Three to six bosons with a Morse potential in one dimension: energy bounds

N bosons move in the one-dimensional continuum at zero total momentum, with H = Σpᵢ²/2m + Σv(rᵢⱼ) and
v(r) = 30 exp(−2r) − 7 exp(−r).
Units are ħ = m = 1. Bound the ground-state energy E for N = 3 to 6, and decide which clusters are stable.

Bounds and ranges are rounded outwards (lower ends down, upper ends up), with pair levels rounded down. Percentages come from the printed numbers.

Pair bounds. E is at least the number of pairs times the lowest level of h = −a∇² + v. Dropping each pair's overall motion gives a = 1/(N − 1); the Hall–Post identity Σ(pᵢ − pⱼ)² = NΣpᵢ² − (Σpᵢ)² drops nothing and gives a = 2/N. From above, exp(−Σrᵢⱼ²/2Ns) gives each pair ⟨h⟩ = a/4s + ⟨v⟩. Percentages are gaps to the best upper bound, relative to its size.

N = 3. With a = 0.5, E ≥ 3 × (−0.0815) = −0.2445 (418%); with a ≈ 0.6667, E ≥ 3 × (−0.0533) = −0.1599 (239%, 0.05 s). No s was found that makes ⟨h⟩ negative.

N = 4. With a ≈ 0.3333, E ≥ 6 × (−0.1228) = −0.7368 (853%); with a = 0.5, E ≥ 6 × (−0.0815) = −0.4890 (533%, 0.04 s). No s was found that makes ⟨h⟩ negative.

N = 5. With a = 0.4, E ≥ 10 × (−0.105) = −1.05, but no trial state of negative energy was found.

N = 6. With a ≈ 0.3333, E ≥ 15 × (−0.123) = −1.845, but no trial state of negative energy was found.

Upper bounds from sums of K Gaussians exp(−Σcᵢⱼrᵢⱼ²), symmetrized as needed:
system | K | E ≤ | gap to the best lower bound | time
N = 3 | 4 | −0.04591 | 241% | 0.2 s
N = 3 | 12 | −0.04722 | 239% | 0.9 s
N = 3 | 32 | −0.04723 | 239% | 5.7 s
N = 4 | 24 | −0.07728 | 533% | 34 s
Bases with ⟨H⟩ ≥ 0 are left out. Temple's inequality is not used, as it needs ⟨H²⟩, which for this potential and these states was not available in closed form.

Uncertified moments of those that are proved stable, in h's lowest level / in the last trial state:
N | ⟨T⟩ | rms r | R: probability of r < R
3 | 0.2822 / 0.1637 | 4.715 / 8.291 | 2.2: 0.101 / 0.046; 3.8: 0.488 / 0.228; 8.1: 0.950 / 0.654

Results. Two particles have energy in [−0.019452, −0.019451]. For N = 3, −0.1599 ≤ E ≤ −0.04723: it is 0.027 to 0.15 below its lowest break-up threshold. For N = 4, −0.4890 ≤ E ≤ −0.07728: stability against 3 + 1 is undecided, as that threshold may be as low as −0.1599. For N = 5, binding is undecided. For N = 6, binding is undecided.